Stark shift of 3-fluoropropionitrile at 10 kV/cm

Treat 3-fluoropropionitrile (SMILES N#CCCF), with the dihedral F–C–C–C near 60°, as a rigid rotor with principal axes a, b and c, ignoring nuclear spin and any torsion or inversion (whose tunnelling can average away a component of a real dipole). Its calculated dipole (B3LYP/def2-SVPD) is 2.69 D along the a axis, 3.79 D along the b axis and 0.15 D along the c axis. With no angular momentum about the field, a state is a function of the field's direction n = (x, y, z) in the frame (a, b, c). In GHz, with its rounded rotational constants, a coupling of 0.5034 per D·kV/cm and L = −i n×∇ on the unit sphere,

H = 11.6 L_x² + 3.17 L_y² + 2.68 L_z² − 13.5x − 19.1y − 0.8z.

Bound its lowest eigenvalue E, and how well 10 kV/cm orients the dipole. All claims are about this model, not about experiment.

Bounds, including derived ones and any figure marked "at least", are rounded outwards (lower ones down, upper ones up), and the field term's minimum is rounded down. Gaps and percentages come from the printed bounds.

The field term alone gives E ≥ −23.4030. To use the kinetic energy, take Barta's bound E ≥ min Hψ/ψ with ψ = exp(k·n). The linear part of this local energy is (5.85k_x − 13.5)x + (14.28k_y − 19.1)y + (14.77k_z − 0.8)z, and the rest is −11.6(n×k)_x² − 3.17(n×k)_y² − 2.68(n×k)_z². Cancelling the linear part, with k ≈ (2.31, 1.34, 0.0542), proves E ≥ −37.7, worse than before. The better choice k = (0.8, 0.73, 0.03) has

Hψ/ψ ≈ −8.82x − 8.676y − 0.357z − 1.431x² + 3.13xy + 0.152xz − 1.726y² + 0.508yz − 8.21z².

Add 8.23(x² + y² + z² − 1), which is zero, and complete the squares:

6.799(x + 0.2302y + 0.01119z − 0.6486)² + 6.144(y + 0.0385z − 0.5408)² + 0.009603(z − 0.1242)² − 12.887.

Done in exact fractions, this gives E ≥ −12.89.

From above, k = (1.2, 0.96, 0.04) has |⟨n⟩| = coth 2|k| − 1/(2|k|) = 0.679028, with |k| = 1.53727, and energy (0.679028/1.53727)(2.925·1.2² + 7.14·0.96² + 7.385·0.04² − 13.5·1.2 − 19.1·0.96 − 0.8·0.04). Hence E ≤ −10.49.

For a convergent ladder, keep the spherical harmonics up to J, and within the rest replace the field term by its minimum, about −23.4030. That lowers H and leaves only shell J + 1 coupled; higher shells lie above 2.68(J + 2)(J + 3) − 23.4030. At J = 0 the coupled levels solve E = −13.5²/[3(−17.55 − E)] − 19.1²/[3(−9.12 − E)] − 0.8²/[3(−8.63 − E)], and the bound is the least of all these.

J | lower | Ritz (upper) | gap/|E| | time
0 | −23 | 0 | 217% | 4 ms
1 | −13.1 | −9.2 | 37% | 4 ms
2 | −10.69 | −10.53 | 1.5% | 5 ms
3 | −10.6219 | −10.6184 | 0.033% | 6 ms
4 | −10.620887 | −10.620841 | 0.00043% | 6 ms
5 | −10.620878 | −10.620876 | 1.9×10⁻⁵% | 8 ms

So the exponentials miss E by 21% from below and 1.2% from above, and the ladder passes them at J = 2 and J = 2. Second-order perturbation theory, −(13.5²/5.85 + 19.1²/14.28 + 0.8²/14.77)/3 = −18.91, is too low by at least 8.2. Harmonic libration about the field, with quanta 11.20 and 20.29, gives half their sum less 23.4030, or −7.66, too high by at least 2.9. Taken alone, the dipole along a gives [−6.1631, −6.1630], the dipole along b gives [−6.5864, −6.5863] and the dipole along c gives [−0.014435, −0.014434]; their sum is too low by at least 2.1.

E is concave in the field, and its slope against the relative field is −√(13.5² + 19.1² + 0.8²)⟨cos⟩, for the angle between dipole and field. At 9.9 and 10.1 kV/cm it is at least −10.46753 and −10.77464, against at most −10.62087 midway. So (−10.46753 + 10.62087)/0.01 ≤ √(13.5² + 19.1² + 0.8²)⟨cos⟩ ≤ (−10.62087 + 10.77464)/0.01, and for 3-fluoropropionitrile ⟨cos⟩ lies in [0.6552, 0.6571]. The last Ritz state has ⟨n⟩ = (0.518, 0.437, 0.018), uncertified, for a dipole along (0.577, 0.816, 0.034). The next eigenvalue of this H, 5.85 above E without a field, lies in [1.541128, 1.541140] by the last row's matrices, which is 12.1620 to 12.1621 above it.

Gaps and ratios use the printed bounds unless stated. Intermediate decimals and uncertified values are each rounded from full precision. The comparisons with E use the table's best bounds, which are tighter than the worked exponentials'.